One- and two-photon Jaynes–Cummings model with a Stark term: lowest level of a sector

A doublet (σz = ±1, σ₊ = σ₋† = |↑⟩⟨↓|) couples to an untruncated oscillator a. In units of a's quantum,
H = a†a + 2.5σz + 0.5σz a†a + 0.4(a²σ₊ + a†²σ₋) + 1.5(aσ₊ + a†σ₋).
Enclose the lowest energy E among the states that H connects to |1,↓⟩ (one quantum).

Bounds are rounded outwards (lower ones down, upper ones up). Gaps, misses and percentage errors come from the printed numbers.

a²σ₊ annihilates |1,↓⟩, and aσ₊ and a†²σ₋ alternately generate |1,↓⟩, |0,↑⟩, |2,↓⟩, |1,↑⟩, |3,↓⟩, …. In this chain d(n) = ⟨n|H|n⟩ and β(n) = ⟨n−1|H|n⟩², counting sites from 0.
|j+1,↓⟩: d(2j) = (j+1) − 2.5 − 0.5(j+1) = 0.5j − 2, β(2j) = 0.16j(j+1).
|j,↑⟩: d(2j+1) = j + 2.5 + 0.5j = 1.5j + 2.5, β(2j+1) = 2.25(j+1).
Thus d = −2, 2.5, −1.5, 4, −1, 5.5, −0.5, 7, … and β = 0, 2.25, 0.32, 4.5, 0.96, 6.75, 1.92, 9, ….

For any weight q > 0, a link can lower the energy by at most qψ(n)² + (β/q)ψ(n−1)², by a completed square. So H ≥ diag R, with R(n) = d(n) − q(n) − β(n+1)/q(n+1) and q(0) = 0. The weights q(2j) = 0.32(j+1) and q(2j+1) = j+1 give, for n ≥ 1,
R(2j) = 0.5j − 2 − 0.32(j+1) − 2.25 = 0.18j − 4.57,
R(2j+1) = 1.5j + 2.5 − (j+1) − 0.5(j+1) = 1.
So R = −4.25, 1, −4.39, 1, −4.21, … and E ≥ R(2) = −4.39.

Now keep sites 0 to 20 exact. For the tail, q(2j) = 0.25(j+1) and q(2j+1) = 0.75(j+1) give, for n ≥ 1,
R(2j) = 0.5j − 2 − 0.25(j+1) − 3 = 0.25j − 5.25,
R(2j+1) = 1.5j + 2.5 − 0.75(j+1) − 0.64(j+1) = 0.11j + 1.11.
Beyond site 20, R(n) ≥ R(22) = −2.5 ≥ x = −2.642, so there the pivots of H − x, eliminated inwards by p(n) = d(n) − x − β(n+1)/p(n+1), are at least q(n). From q(21) = 8.25, rounding down:
p(20): 5.642 − 24.75/8.25 → 2.642
p(19): 18.642 − 17.6/2.642 → 11.98
p(18): 5.142 − 22.5/11.98 → 3.263
p(17): 17.142 − 14.4/3.263 → 12.728
p(16): 4.642 − 20.25/12.728 → 3.051
p(15): 15.642 − 11.52/3.051 → 11.866
p(14): 4.142 − 18/11.866 → 2.625
p(13): 14.142 − 8.96/2.625 → 10.728
p(12): 3.642 − 15.75/10.728 → 2.173
p(11): 12.642 − 6.72/2.173 → 9.549
p(10): 3.142 − 13.5/9.549 → 1.728
p(9): 11.142 − 4.8/1.728 → 8.364
p(8): 2.642 − 11.25/8.364 → 1.296
p(7): 9.642 − 3.2/1.296 → 7.172
p(6): 2.142 − 9/7.172 → 0.887
p(5): 8.142 − 1.92/0.887 → 5.977
p(4): 1.642 − 6.75/5.977 → 0.512
p(3): 6.642 − 0.96/0.512 → 4.767
p(2): 1.142 − 4.5/4.767 → 0.198
p(1): 5.142 − 0.32/0.198 → 3.525
p(0): 0.642 − 2.25/3.525 → 0.003
All are positive, so E ≥ −2.642. The state ψ = (81, −35, 100, −45, 85, −37, 58, −24, 34, −13, 17, −7, 8, −3, 3, −1, 1) has Σψ² = 34092 and Σdψ² = −13122 + 3062.5 − 15000 + 8100 − 7225 + 7529.5 − 1682 + 4032 + 1436.5 + 144.5 + 490 + 64 + 103.5 + 13.5 + 13 + 2 = −12038, and the links subtract 2(Σ|ψ(n−1)ψ(n)|√β(n)) ≥ 77987, so ⟨H⟩ ≤ (−12038 − 77987)/34092 ≤ −2.64.

The coupling lowers the level by S = d(0) − E ≈ 0.641. Each row is a separate certificate, whose pivots keep more digits than the worked ones.
last site kept | lower (pivots) | upper (chain cut there) | gap/S | time
1 | −5.00 (tail) | −2.45 | 4.0 | 4 ms
4 | −4.50 (tail) | −2.56 | 3.0 | 3 ms
8 | −4.00 (tail) | −2.62 | 2.2 | 3 ms
13 | −3.50 (tail) | −2.64 | 1.3 | 3 ms
18 | −2.75 (tail) | −2.64 | 0.17 | 4 ms
23 | −2.641019792 | −2.641019735 | 8.9e-8 | 5 ms
(tail): set by the least R further out.

The bound −4.39 misses by 273% of S, of which 56% is ⟨R⟩ − R(2) and 44% the dropped squares. Uncertified, ⟨a†a⟩ ≈ 2.27 and ⟨σz⟩ ≈ −0.684.

Second-order perturbation theory about site 0 gives −2 − 2.25/4.5 ≈ −2.500, which is too high by 22% of S. Fourth order adds (2.25/4.5²)(2.25/4.5 − 0.32/0.5) ≈ −0.016, and the sum, −2.516, is too high by 20% of S.